Stability against breakup of t K⁺ π⁻ μ⁻

Four point charges move in continuous three-dimensional space, with H = Σ pᵢ²/2mᵢ + Σᵢ<ⱼ qᵢqⱼ/rᵢⱼ and ħ = 1. Particles 1 to 4 are t, K⁺, π⁻, μ⁻, with charges +1, +1, −1, −1 and masses 26.58, 4.672, 1.321, 1 in muon masses, so that energies are in muonic hartree. Only Coulomb forces act, and nothing decays. E is the bottom of the spectrum, at zero total momentum. Labels such as 13 name groups of particles. Is there a bound state, and by how much?

All bounds are rounded outwards (lower ones down, upper ones up), with T and the required −V rounded up. Percentages come from the printed numbers and, except the first trial function's, are rounded down.

By the HVZ theorem the continuum starts at the lowest breakup into two fragments. A trial energy proves binding only against lower bounds on those. A fragment with no attraction counts as 0, and a pair with attraction −g/r and ν = 1/mᵢ + 1/mⱼ has −g²/(2ν). Triples are bounded below by a verified local energy (Barta) or by their pairs. Upper bounds come from Gaussians or from their own breakups. Rounded outwards:
13 (t π⁻): g = 1, ν = 1/26.58 + 1/1.321, energy [−0.62923, −0.62922]
14 (t μ⁻): g = 1, ν = 1/26.58 + 1, energy [−0.48188, −0.48187]
23 (K⁺ π⁻): g = 1, ν = 1/4.672 + 1/1.321, energy [−0.51492, −0.51491]
24 (K⁺ μ⁻): g = 1, ν = 1/4.672 + 1, energy [−0.41185, −0.41184]
123 (t K⁺ π⁻): [−0.64273, −0.64018], at least 1.7% below its pair 13
124 (t K⁺ μ⁻): [−0.50058, −0.49818], at least 3.3% below its pair 14
134 (t π⁻ μ⁻): [−0.63243, −0.62922], not shown to be below its pair 13
234 (K⁺ π⁻ μ⁻): [−0.51646, −0.51491], not shown to be below its pair 23

The breakups are:
fragments | their charges | energy
13 + 24 | 0, 0 | [−1.04108, −1.04106]
14 + 23 | 0, 0 | [−0.99680, −0.99678]
123 + 4 | +1, −1 | [−0.64273, −0.64018]
134 + 2 | −1, +1 | [−0.63243, −0.62922]
234 + 1 | −1, +1 | [−0.51646, −0.51491]
124 + 3 | +1, −1 | [−0.50058, −0.49818]
12 + 34 | +2, −2 | 0
The lowest is 13 + 24.

A first trial function is exp(−Σ aᵢⱼrᵢⱼ²), with a₁₃ = 0.45, a₁₄ = 0.0018, a₂₃ = 0.0020, a₂₄ = 0.19 and the rest zero. Its kinetic energy is (3/2)Σaν ≈ (3/2)(0.45 × 0.7946 + 0.0018 × 1.038 + 0.0020 × 0.9710 + 0.19 × 1.214) ≈ 0.888. Each ⟨1/r⟩ is √(8/(πΩ)), where Ω is the pair's resistance in a network of conductances aᵢⱼ: Ω₁₂ = 265.0, Ω₁₃ = 2.218, Ω₁₄ = 265.2, Ω₂₃ = 264.8, Ω₂₄ = 5.237, Ω₃₄ = 265.1. The potential energy is 0.09803 − 1.071 − 0.09799 − 0.09806 − 0.6973 + 0.09801 ≈ −1.768. The total, about −0.880, is 15% short of −1.04108.

Sums of such Gaussians, with every aᵢⱼ locally optimized as a random search adds terms, under a growing cap on their widths, give in ball arithmetic the upper bounds U. Margins are relative, and rounded down.
Gaussians | U | margin below −1.04108 | seconds
1 | −0.880 | −15.5% | 0.06
3 | −1.006 | −3.37% | 0.2
8 | −1.035 | −0.585% | 0.7
20 | −1.08082 | 3.81% | 1.3
60 | −1.09025 | 4.72% | 2.9
200 | −1.09132 | 4.82% | 12

U first passes −1.04108 with 20 Gaussians. The system is bound, by at least 0.0502. A separate splitting of H into triples gives E ≥ −1.2997, so the binding energy is at most 0.259.

In the last trial state (⟨1/r⟩ is rounded so as to raise the energy, and ⟨r⟩ is uncertified):
pairs | qᵢqⱼ | ⟨1/r⟩ | ⟨r⟩ | ⟨r⟩ of the pair alone
12 | +1 | 0.54851 | 2.18 | –
13 | −1 | 1.0315 | 1.52 | 1.19
14 | −1 | 0.71967 | 2.11 | 1.56
23 | −1 | 0.74978 | 2.03 | 1.46
24 | −1 | 0.72295 | 2.04 | 1.82
34 | +1 | 0.49283 | 2.64 | –
Its potential energy is thus V ≤ −2.1825, and its kinetic energy is found to be T ≤ 0.86166/m₁ + 0.54187/m₂ + 0.70953/m₃ + 0.40582/m₄. For other masses the same state, best dilated, gives E ≤ −V²/(4T). That proves binding if it's below each breakup whose fragments don't have opposite charges, since a 1/r tail binds any that do. For example:
change | T | E ≤ | those breakups ≥ | verdict
m₁ × 0.8 | 1.0995 | −1.0830 | −1.0338 (13 + 24) | bound
m₁ × 1.25 | 1.0849 | −1.0976 | −1.0471 (13 + 24) | bound
m₂ × 0.8 | 1.1204 | −1.0628 | −1.0237 (13 + 24) | bound
m₂ × 1.25 | 1.0682 | −1.1147 | −1.0562 (13 + 24) | bound
m₃ × 0.8 | 1.2257 | −0.9715 | −0.9201 (13 + 24) | bound
m₃ × 1.25 | 0.98392 | −1.2102 | −1.1892 (13 + 24) | bound
m₄ × 0.8 | 1.1928 | −0.9983 | −0.9708 (13 + 24) | bound
m₄ × 1.25 | 1.0102 | −1.1788 | −1.1224 (13 + 24) | bound
At the original masses it's enough that −V ≥ 2.1319 > √(4 × 1.0914 × 1.04108). The repulsions add up to at most 1.042 and can only raise thresholds, so they could all be 4.8% stronger.

Suppose that only one level of the trial state's symmetry lay below ρ = −1.04108, which isn't proved. With the state's variance of 0.0486 and ρ − U ≥ 0.0502, Temple's inequality would give E ≥ −1.091324 − 0.0486/0.0502 ≥ −2.060, no better than −1.2997. A further calculation, which weights the residual by the inverse kinetic energy (Lehmann and Goerisch), would give −1.09454. Without the hypothesis, this shows only that some level lies between that value and ρ.